Density-matrix bounds for H₃SiSiH₂⁻ as its Si1–H1 and Si1–H2 bonds stretch, (8e, 8o)

The model geometry is Cs, with these bond lengths in Å: Si1–Si2 2.37; Si1–H1, Si1–H2 1.54; Si2–H3 1.52; Si2–H4, Si2–H5 1.52. Angles: H3–Si2–Si1 122°, H4–Si2–Si1 114°, H1–Si1–Si2 91°. Dihedrals: H3–Si2–Si1–H1 −47°, H4–Si2–Si1–H1 75°, H5–Si2–Si1–H1 −169°. From there Si1–H1 and Si1–H2 are set to r = 1.54, 1.8, 2.2, 2.6, 3.1 and 3.8 Å, the pieces moving rigidly. At each point H is the Coulomb Hamiltonian of 8 electrons in the 8 natural orbitals of a ¹A′ CASSCF/cc-pVDZ solution, with 13 inner orbitals (10 a′, 3 a″) kept full. This finite model is defined by its integrals in double precision, and its lower bounds say nothing about the continuum.

Orbitals at 1.54 Å (Cs labels; main atomic weights):
1 (a′): σ(Si–Si, Si–H); Si1 3p 42%, Si2 3p 17%, H1/H2 1s 17%
2 (a′): σ(Si2–H3); H3 1s 51%, Si2 3p 27%
3 (a′): σ(Si–Si, Si–H); Si1 3p 37%, H1/H2 1s 29%, Si2 3p 20%
4 (a″): σ(Si1–H1, Si1–H2); H1/H2 1s 60%, Si1 3p 38%
5 (a′): σ*(Si1–Si2, Si2–H3); Si1 3p 30%, H3 1s 18%, Si2 3p 17%
6 (a″): σ*(Si1–H1, Si1–H2); Si1 3p 53%, H1/H2 1s 38%
7 (a′): σ*(Si–Si, Si–H); H1/H2 1s 28%, Si1 3p 25%, Si1 3s 17%
8 (a′): σ*(Si1–Si2, Si2–H3); Si2 3p 37%, Si1 3p 23%, non-valence 20%

E(r) is H's lowest singlet eigenvalue, in millihartree (mEh) from −580.741 hartree. The correlation energy will mean its depth below the restricted Hartree–Fock solution of H that is reached from Φ, the closed-shell determinant of these orbitals with most weight in that state. How do the lower bounds hold up along this path, and do MP2 or coupled cluster fall below them?

Energy bounds are rounded outwards (lower ones down, upper ones up), and MP2, CCSD and CCSD(T) energies towards E. The bounds' gaps, and the percentages that follow, come from the printed numbers.

⟨H⟩ is linear in the one- and two-electron density matrices (the moments), so its minimum under conditions that every state obeys is a lower bound, here certified in interval arithmetic. The minimizing moments are called the optimum. With annihilators a, occupations n = a†a and their total N, ⟨B†B⟩ ≥ 0 for any linear combination B of monomials aa (D), a†a† (Q) or a†a (G). For aaa (T1) or a†aa (T2), the three-electron terms cancel in ⟨B†B + BB†⟩ ≥ 0. The moments are spin-invariant, and obey the sum rules ⟨X(N − 8)⟩ = ⟨XS_z⟩ = 0 for X = 1 or a†a.

Full CI gives the trial state Ψ (¹A′), which is numerically exact, so the gaps below are the lower bounds' own slack.
r | natural occupations | weight of Φ | correlation energy | E ≤
1.54 Å | 1.98 1.98 1.98 1.98 0.03 0.02 0.02 0.01 | 0.96 | 50.6 | −50.280
1.8 Å | 1.98 1.98 1.96 1.96 0.04 0.04 0.02 0.01 | 0.94 | 59.7 | −35.574
2.2 Å | 1.98 1.98 1.92 1.91 0.09 0.08 0.02 0.01 | 0.90 | 78.0 | 20.853
2.6 Å | 1.98 1.98 1.84 1.84 0.17 0.16 0.02 0.01 | 0.83 | 101 | 73.328
3.1 Å | 1.98 1.98 1.69 1.69 0.32 0.30 0.03 0.02 | 0.70 | 139 | 118.985
3.8 Å | 1.98 1.98 1.39 1.38 0.62 0.61 0.03 0.02 | 0.45 | 209 | 148.676

Lower bounds, with each gap as a share of the correlation energy:
r | DQ | DQG | DQG+T1 | DQG+T1+T2
1.54 Å | −100.0 (98%) | −53.28 (5.9%) | −50.749 (0.93%) | −50.295 (0.030%)
1.8 Å | −98.0 (105%) | −38.86 (5.5%) | −36.162 (0.98%) | −35.597 (0.039%)
2.2 Å | −67.1 (113%) | 17.03 (4.9%) | 19.955 (1.2%) | 20.805 (0.062%)
2.6 Å | −75.8 (148%) | 68.68 (4.6%) | 71.935 (1.4%) | 73.224 (0.10%)
3.1 Å | −143 (188%) | 112.73 (4.5%) | 116.82 (1.6%) | 118.707 (0.20%)
3.8 Å | −193 (163%) | 141.57 (3.4%) | 146.736 (0.93%) | 148.410 (0.13%)
mean seconds | 0.2 | 0.3 | 0.7 | 5.2

Next is the DQG optimum, uncertified. An eigenvalue is the least value of a condition's mean square over B with coefficients of norm 1 (– if above −10⁻⁵).
r | DQG gap | largest difference from Ψ's occupations | T1 eigenvalue | T2 eigenvalue | gap closed by T1
1.54 Å | 3.00 | 0.0027 | −0.0029 | −0.0043 | 84%
1.8 Å | 3.286 | 0.0035 | −0.0038 | −0.0060 | 82%
2.2 Å | 3.823 | 0.0047 | −0.0068 | −0.011 | 77%
2.6 Å | 4.648 | 0.0071 | −0.012 | −0.019 | 70%
3.1 Å | 6.255 | 0.014 | −0.028 | −0.046 | 65%
3.8 Å | 7.106 | 0.023 | −0.052 | −0.088 | 73%

At 1.54 Å, Ψ has the leading weights |22220000⟩ 0.959, |22200200⟩ 0.0040, |22110110⟩ 0.0027 (digits are occupations of that point's natural orbitals, in order). The DQG optimum violates T1, for example on orbitals 4 [σ(Si1–H1, Si1–H2)], 5 [σ*(Si1–Si2, Si2–H3)], 6 [σ*(Si1–H1, Si1–H2)] and 7 [σ*(Si–Si, Si–H)]. Take B₁ = a₆↑a₅↑a₄↑ and B₂ = a₇↑a₆↑a₄↑ (braces are anticommutators).
rounded mean of | Ψ | DQG
{B₁†, B₁} = n₄↑n₅↑n₆↑ + (1−n₄↑)(1−n₅↑)(1−n₆↑) = 1 − n₄↑ − n₅↑ − n₆↑ + n₄↑n₅↑ + n₄↑n₆↑ + n₅↑n₆↑ | 0.0036 | 0.0027
{B₂†, B₂} = n₄↑n₆↑n₇↑ + (1−n₄↑)(1−n₆↑)(1−n₇↑) | 0.0022 | 0.0023
{B₁†, B₂} = −[n₄↑n₆↑ − (1−n₄↑)(1−n₆↑)]a†₅↑a₇↑ = (1 − n₄↑ − n₆↑)a†₅↑a₇↑ | 0.0027 | 0.0031
In the last column the cross term's size exceeds the Cauchy–Schwarz limit √(0.0027×0.0023) = 0.0025. For B = B₁ − B₂, ⟨B†B + BB†⟩ = 0.0027 + 0.0023 − 2×0.0031 = −0.0012, against 0.0004 in Ψ. Alone, this 2×2 block gives E ≥ −53.26, closing 0.7% of the gap.

That optimum also violates T2, for example on orbitals 5 [σ*(Si1–Si2, Si2–H3)], 7 [σ*(Si–Si, Si–H)] and 8 [σ*(Si1–Si2, Si2–H3)]. Take B₁ = a†₅↓a₈↑a₇↑ and B₂ = a†₈↓a₇↑a₅↑.
rounded mean of | Ψ | DQG
{B₁†, B₁} = (1−n₅↓)n₇↑n₈↑ + n₅↓(1−n₇↑)(1−n₈↑) = n₅↓ − n₅↓n₇↑ − n₅↓n₈↑ + n₇↑n₈↑ | 0.0083 | 0.0104
{B₂†, B₂} = n₅↑n₇↑(1−n₈↓) + (1−n₅↑)(1−n₇↑)n₈↓ | 0.0030 | 0.0015
{B₁†, B₂} = [n₇↑ + (1−n₇↑)]a†₈↑a†₈↓a₅↓a₅↑ = a†₈↑a†₈↓a₅↓a₅↑ | 0.0038 | 0.0052
In the last column the cross term's size exceeds the Cauchy–Schwarz limit √(0.0104×0.0015) = 0.0039. For B = B₁ − 2B₂, ⟨B†B + BB†⟩ = 0.0104 + 4×0.0015 − 4×0.0052 = −0.0044, against 0.0051 in Ψ. Alone, this 2×2 block gains next to nothing.

At 3.8 Å, where the DQG gap is largest in mEh, Ψ has the leading weights |22220000⟩ 0.449, |22111100⟩ 0.204, |22202000⟩ 0.123. The DQG optimum violates T1, for example on orbitals 3, 4 [σ(Si1–H1, Si1–H2)] and 6 [σ*(Si1–H1, Si1–H2)]. Take B₁ = a₆↑a₄↓a₄↑ and B₂ = a₆↑a₃↓a₃↑.
rounded mean of | Ψ | DQG
{B₁†, B₁} = n₄↑n₄↓n₆↑ + (1−n₄↑)(1−n₄↓)(1−n₆↑) = 1 − n₄↑ − n₄↓ − n₆↑ + n₄↑n₄↓ + n₄↑n₆↑ + n₄↓n₆↑ | 0.243 | 0.202
{B₂†, B₂} = n₃↑n₃↓n₆↑ + (1−n₃↑)(1−n₃↓)(1−n₆↑) | 0.015 | 0.001
{B₁†, B₂} = [n₆↑ + (1−n₆↑)]a†₄↑a†₄↓a₃↓a₃↑ = a†₄↑a†₄↓a₃↓a₃↑ | 0.060 | 0.091
In the last column the cross term's size exceeds the Cauchy–Schwarz limit √(0.202×0.001) = 0.014. For B = B₁ − 2B₂, ⟨B†B + BB†⟩ = 0.202 + 4×0.001 − 4×0.091 = −0.158, against 0.063 in Ψ. Alone, this 2×2 block gives E ≥ 142.15, closing 8.2% of the gap.

That optimum also violates T2, for example on orbitals 3, 4 [σ(Si1–H1, Si1–H2)] and 6 [σ*(Si1–H1, Si1–H2)]. Take B₁ = a†₃↓a₆↑a₄↑ and B₂ = a†₄↓a₆↑a₃↑.
rounded mean of | Ψ | DQG
{B₁†, B₁} = (1−n₃↓)n₄↑n₆↑ + n₃↓(1−n₄↑)(1−n₆↑) = n₃↓ − n₃↓n₄↑ − n₃↓n₆↑ + n₄↑n₆↑ | 0.244 | 0.202
{B₂†, B₂} = n₃↑(1−n₄↓)n₆↑ + (1−n₃↑)n₄↓(1−n₆↑) | 0.015 | 0.001
{B₁†, B₂} = −[n₆↑ + (1−n₆↑)]a†₄↑a†₄↓a₃↓a₃↑ = −a†₄↑a†₄↓a₃↓a₃↑ | −0.060 | −0.091
In the last column the cross term's size exceeds the Cauchy–Schwarz limit √(0.202×0.001) = 0.014. For B = B₁ + 2B₂, ⟨B†B + BB†⟩ = 0.202 + 4×0.001 − 4×0.091 = −0.158, against 0.064 in Ψ. Alone, this 2×2 block gives E ≥ 142.11, closing 7.6% of the gap.

MP2, CCSD (iterated from the CISD amplitudes) and CCSD(T) are floating-point values for the same H, on the restricted Hartree–Fock solution that Φ relaxes to. A value below a lower bound is marked with the first rung that shows it. A ? means that the printed bounds do not decide. Unmarked values lie above E.
r | HOMO–LUMO gap (hartree) | MP2 | CCSD | CCSD(T)
1.54 Å | 0.66 | −32.6 | −50.236 | −50.267
1.8 Å | 0.70 | −13.2 | −35.505 | −35.559
2.2 Å | 0.54 | 52.7 | 20.977 | 20.851 ?
2.6 Å | 0.41 | 117.2 | 73.422 | 73.161 < DQG+T1+T2
3.1 Å | 0.31 | 181.0 | 118.27 < DQG+T1+T2 | 117.79 < DQG+T1+T2
3.8 Å | 0.21 | 235.4 | 139.2 < DQG | 139.3 < DQG
CCSD(T) is below this H's exact energy at 2.6 Å, 3.1 Å and 3.8 Å, at 3.8 Å by at least 148.410 − 139.3 = 9.11 mEh (4.4% of the correlation energy). CCSD is below this H's exact energy at 3.1 Å and 3.8 Å, at 3.8 Å by at least 148.410 − 139.2 = 9.21 mEh (4.4% of the correlation energy).

One point's lower bound and another's upper bound enclose E(3.8 Å) − E(1.54 Å), which the trial energies put at 198.956.
conditions | at least | at most | width over that
DQG | 141.57 − (−50.280) = 191.85 | 148.676 − (−53.28) = 201.956 | 5.1%
DQG+T1 | 146.736 − (−50.280) = 197.016 | 148.676 − (−50.749) = 199.425 | 1.2%
DQG+T1+T2 | 148.410 − (−50.280) = 198.69 | 148.676 − (−50.295) = 198.971 | 0.14%
DQG proves that 1.54 Å is the lowest of these points in this orbital space, whereas DQ cannot rule out 1.8 Å, 2.2 Å, 2.6 Å, 3.1 Å or 3.8 Å.